Ground-state bootstrap of two coupled Kerr oscillators with one-photon driving

Bosonic modes a and b have, with no cut-off on the number of quanta,
  H = a†²a² − a†a − 2(a† + a) + b†²b² − b†b − 2(b† + b) + 0.25(a†b + b†a).
Bound its lowest eigenvalue E₀ on both sides.

Bounds, including derived ones, are rounded outwards (lower ones down, upper ones up). Widths and growth factors come from the printed numbers, and keep two significant digits.

Means are taken in a ground state, averaged over (a, b) → (b, a) and complex conjugation, so they are real. The equations of motion are
  [a, H] = 2a†a² − a + 0.25b − 2
  [b, H] = 2b†b² + 0.25a − b − 2
Stationarity, ⟨[O, H]⟩ = 0, gives
  O = a: 2⟨a†a²⟩ − ⟨a⟩ + 0.25⟨b⟩ − 2 = 0
  O = a²: 4⟨a†a³⟩ + 0.5⟨ab⟩ − 4⟨a⟩ = 0
  O = ab: 2⟨a†a²b⟩ + 2⟨b†ab²⟩ + 0.25⟨a²⟩ − 2⟨ab⟩ + 0.25⟨b²⟩ − 2⟨a⟩ − 2⟨b⟩ = 0
  O = b: 2⟨b†b²⟩ + 0.25⟨a⟩ − ⟨b⟩ − 2 = 0
No operator lowers the ground energy, so ⟨O†[H, O]⟩ ≥ 0:
  O = a: −2⟨a†²a²⟩ + ⟨a†a⟩ − 0.25⟨b†a⟩ + 2⟨a⟩ ≥ 0
  O = a†: 2⟨a†²a²⟩ + 3⟨a†a⟩ + 0.25⟨b†a⟩ − 2⟨a⟩ − 1 ≥ 0
  O = a†a: −0.25⟨b†a⟩ + 2⟨a⟩ ≥ 0
  O = a†b: 2⟨a†²b†a²b⟩ − 2⟨a†b†²ab²⟩ − 0.25⟨a†b†a²⟩ + 4⟨a†b†ab⟩ + 0.25⟨b†²ab⟩ − 2⟨b†²b²⟩ + 2⟨a†ab⟩ − 2⟨b†ab⟩ − 0.25⟨b†a⟩ + 2⟨b⟩ ≥ 0

For a short certificate, H equals −8.94 + v†Gv, where the positive pivots of G's Gaussian elimination show that it is a sum of squares:
  v = (b†b, a†a, b, a, b†, a†, 1), G = [1, 0, 0.469, 0.046, −0.469, −0.046, −1.54; 0, 1, 0.046, 0.469, −0.046, −0.469, −1.54; 0.469, 0.046, 0.764, 0.198, 0, 0, −1.9; 0.046, 0.469, 0.198, 0.764, 0, 0, −1.9; −0.469, −0.046, 0, 0, 0.316, 0.052, 0.369; −0.046, −0.469, 0, 0, 0.052, 0.316, 0.369; −1.54, −1.54, −1.9, −1.9, 0.369, 0.369, 8.308], pivots ≈ 1.0, 1.0, 0.54, 0.50, 0.0021, 0.0021, 0.040
So E₀ ≥ −8.94.

By themselves, squares O†O with O above degree 2 add nothing, since their leading terms can't cancel. They count in the rows that impose both ⟨O†O⟩ ≥ 0 and ⟨O†[H, O]⟩ ≥ 0. The table has the least and greatest ⟨H⟩ that the constraints allow, for all O up to a degree, from exactly checked semidefinite duals. The width between them is relative to 1.02, the best upper bound's gain over the best coherent state, whose energy is about −7.695.

constraints | free moments | lower | upper | width | seconds
squares only | 21 | −8.7232 | none | — | 0.05
both, degree 2 | 29 | −8.7231 | −8.209 | 0.50 | 0.1
both, degree 3 | 66 | −8.7187720 | −8.718747 | 2.5×10⁻⁵ | 0.7
both, degree 4 | 123 | −8.71876699 | −8.71876698 | 9.8×10⁻⁹ | 6

A trial state with 30 oscillator states a mode gives E₀ ≤ −8.71876698. With constraints left out at degree 3, each bound's distance from the opposite end of the best interval, [−8.71876699, −8.71876698], grows by the factor in brackets:

restriction | lower | upper
O above degree 2 only annihilates | −8.7215 (×540) | −8.694 (×1200)
O above degree 2 has at most one creation operator | −8.7206 (×370) | −8.7103 (×420)
no O above degree 2 mixes modes | −8.71891 (×28) | −8.71796 (×40)
⟨O†[H, O]⟩ ≥ 0 only to degree 2, stationarity kept | −8.71937 (×120) | −8.7126 (×310)
⟨O†O⟩ only to degree 2 | −8.7215 (×540) | −8.695 (×1200)

With ⟨H⟩ at most the trial state's energy, the constraints bound other means, beside uncertified values.

mean of | certified at degree 3 | an optimum with squares only
a†a | [1.52912, 1.52914] | 1.53
a†²a² | [1.46037, 1.46041] | 1.46
a† + a | [2.30817, 2.30819] | 2.31
a†² + a² | [1.93467, 1.93469] | 1.93
a†b + b†a | [2.60577, 2.60582] | 2.60
a†b† + ab | [2.74493, 2.74499] | 2.74
a†b†ab | [2.38259, 2.38265] | 2.39

The best coherent state, rounded to a = 1.1 and b = 1.1, gives E₀ ≤ −7.686. The ratio ⟨a†²a²⟩/⟨a†a⟩² is in [0.6245, 0.6246], so the number distribution is narrower than Poisson's. The variance of a + a† is in [0.6651, 0.6654], below the vacuum's 1. The covariance of a†a and b†b is positive, in [0.04432, 0.04445].